A wire network of six cells at flux 1/12 per square

· 1 2
3 4 ·
5 6 ·

Equal digits mark the unit squares of one cell, and thin wires follow the cells' outlines. With f = 1/12 flux quanta per square, bound the lowest eigenvalue λ of (−i d/ds − a)², where a is the vector potential along a wire and junctions are Kirchhoff. In a superconductor, λ sets the Little–Parks shift of Tc.

Bounds are rounded outwards (lower ones down, upper ones up). Percentages come from the printed bounds.

From the picture's lower left corner, the junctions are at A(2, 3), B(1, 2), C(2, 2), D(0, 1), E(1, 1), F(2, 1), G(1, 0). A ring of length P whose flux is δ from an integer costs at least (2πδ/P)². Share out each wire's kinetic energy among rings:

cells enclosed | wires | P | flux | level | share | share×level ≥
2 | AC AC′ | 4 | 1/12 | π²/576 | 1/2 | 0.0085
3 | BD BE DE | 4 | 1/12 | π²/576 | 1/3 | 0.0057
5 | DE DG EG | 4 | 1/12 | π²/576 | 1/6 | 0.0028
6 | EF EG FG | 4 | 1/12 | π²/576 | 1/3 | 0.0057
1, 2 | AB AC′ BC | 6 | 1/6 | π²/324 | 1/3 | 0.0101
1, 4 | AB AC BE CF EF | 6 | 1/6 | π²/324 | 1/6 | 0.0050
3, 5 | BD BE DG EG | 6 | 1/6 | π²/324 | 1/6 | 0.0050
4, 6 | BC BE CF EG FG | 6 | 1/6 | π²/324 | 1/6 | 0.0050
5, 6 | DE DG EF FG | 6 | 1/6 | π²/324 | 1/6 | 0.0050
1, 3, 4 | AB AC BD CF DE EF | 8 | 1/4 | π²/256 | 1/6 | 0.0064
1, 4, 5, 6 | AB AC BE CF DE DG FG | 10 | 1/3 | π²/225 | 1/6 | 0.0073
3, 4, 5, 6 | BC BD CF DG FG | 8 | 1/3 | π²/144 | 1/6 | 0.0114
1, 2, 3, 4, 5 | AB AC′ BD CF DG EF EG | 12 | 5/12 | 25π²/5184 | 1/6 | 0.0079

No wire's shares may exceed 1 in all, and each wire collects share×level from every ring through it. The phase θ is for later.

wire | cells beside it | ℓ | θ = 2πf∫x dy | share used | cost per probability
AB | 1 | 2 | −π/6 | 1 | 0.0101 + 0.0050 + 0.0064 + 0.0073 + 0.0079 = 0.0367
AC | 1, 2 | 1 | −π/3 | 1 | 0.0085 + 0.0050 + 0.0064 + 0.0073 = 0.0272
AC′ | 2 | 3 | −π/2 | 1 | 0.0085 + 0.0101 + 0.0079 = 0.0265
BC | 1, 4 | 1 | 0 | 2/3 | 0.0101 + 0.0050 + 0.0114 = 0.0265
BD | 3 | 2 | 0 | 1 | 0.0057 + 0.0050 + 0.0064 + 0.0114 + 0.0079 = 0.0364
BE | 3, 4 | 1 | −π/6 | 1 | 0.0057 + 0.0050 + 0.0050 + 0.0050 + 0.0073 = 0.0280
CF | 4 | 1 | −π/3 | 1 | 0.0050 + 0.0050 + 0.0064 + 0.0073 + 0.0114 + 0.0079 = 0.0430
DE | 3, 5 | 1 | 0 | 1 | 0.0057 + 0.0028 + 0.0050 + 0.0064 + 0.0073 = 0.0272
DG | 5 | 2 | 0 | 1 | 0.0028 + 0.0050 + 0.0050 + 0.0073 + 0.0114 + 0.0079 = 0.0394
EF | 4, 6 | 1 | 0 | 1 | 0.0057 + 0.0050 + 0.0050 + 0.0064 + 0.0079 = 0.0300
EG | 5, 6 | 1 | −π/6 | 1 | 0.0028 + 0.0057 + 0.0050 + 0.0050 + 0.0079 = 0.0264
FG | 6 | 2 | −π/3 | 1 | 0.0057 + 0.0050 + 0.0050 + 0.0073 + 0.0114 = 0.0344

The cheapest wire bounds the whole, so λ ≥ 0.0264, set by EG. From above, London's trial state has constant modulus. If its phase winds (0, 0, 0, 0, 0, 0) times around the cells, its loop currents 2πj obey Kirchhoff's equations, with lengths as resistances and winding − flux as the source:

4j₁ − j₂ − j₄ = −1/12
−j₁ + 4j₂ = −1/12
4j₃ − j₄ − j₅ = −1/12
−j₁ − j₃ + 4j₄ − j₆ = −1/12
−j₃ + 4j₅ − j₆ = −1/12
−j₄ − j₅ + 4j₆ = −1/12

Thus j ≈ (−0.04217, −0.03138, −0.04518, −0.05397, −0.04342, −0.04518), and Σj×(right side) ≈ 0.021775. Times 4π², over the total length 18, this gives λ ≤ 0.04776. The windings (0, 0, 0, 0, 0, 1) give the next-lowest value, 0.4937.

Solving on each wire gives an exact count. The levels below k² number Σ⌊kℓ/π⌋ plus the negative pivots of the Hermitian matrix with diagonal Σ cot kℓ and off-diagonals −Σexp(iθ)/sin kℓ.

Here every kℓ is below π, so only the pivots count.

k | pivots, A to G | count
0.2175 | 7.99, 12.6, 7.19, 8.20, 11.7, 4.92, 0.0035 | 0
0.2176 | 7.98, 12.6, 7.18, 8.19, 11.7, 4.92, −0.00026 | 1

The count gives 0.047306 ≤ λ ≤ 0.047350. The rings reach 56% of that upper bound, and London's exceeds it by 0.87%.

The three methods at this and other fields:

flux f | rings' bound, best shares | λ | London's bound | windings
1/20 | 0.0100 | 0.0171 to 0.0172 | 0.0172 | (0, 0, 0, 0, 0, 0)
1/12 | 0.0279 | 0.047306 to 0.047350 | 0.0478 | (0, 0, 0, 0, 0, 0)
1/10 | 0.0399 | 0.0679 to 0.0680 | 0.0688 | (0, 0, 0, 0, 0, 0)
1/5 | 0.137 | 0.251 to 0.252 | 0.276 | (0, 0, 0, 0, 0, 0)
3/10 | 0.159 | 0.384 to 0.385 | 0.461 | (0, 0, 0, 1, 0, 0)
2/5 | 0.219 | 0.470 to 0.471 | 0.583 | (0, 0, 0, 1, 1, 0)
1/2 | 0.308 | 0.428 to 0.429 | 0.557 | (0, 1, 0, 1, 1, 0)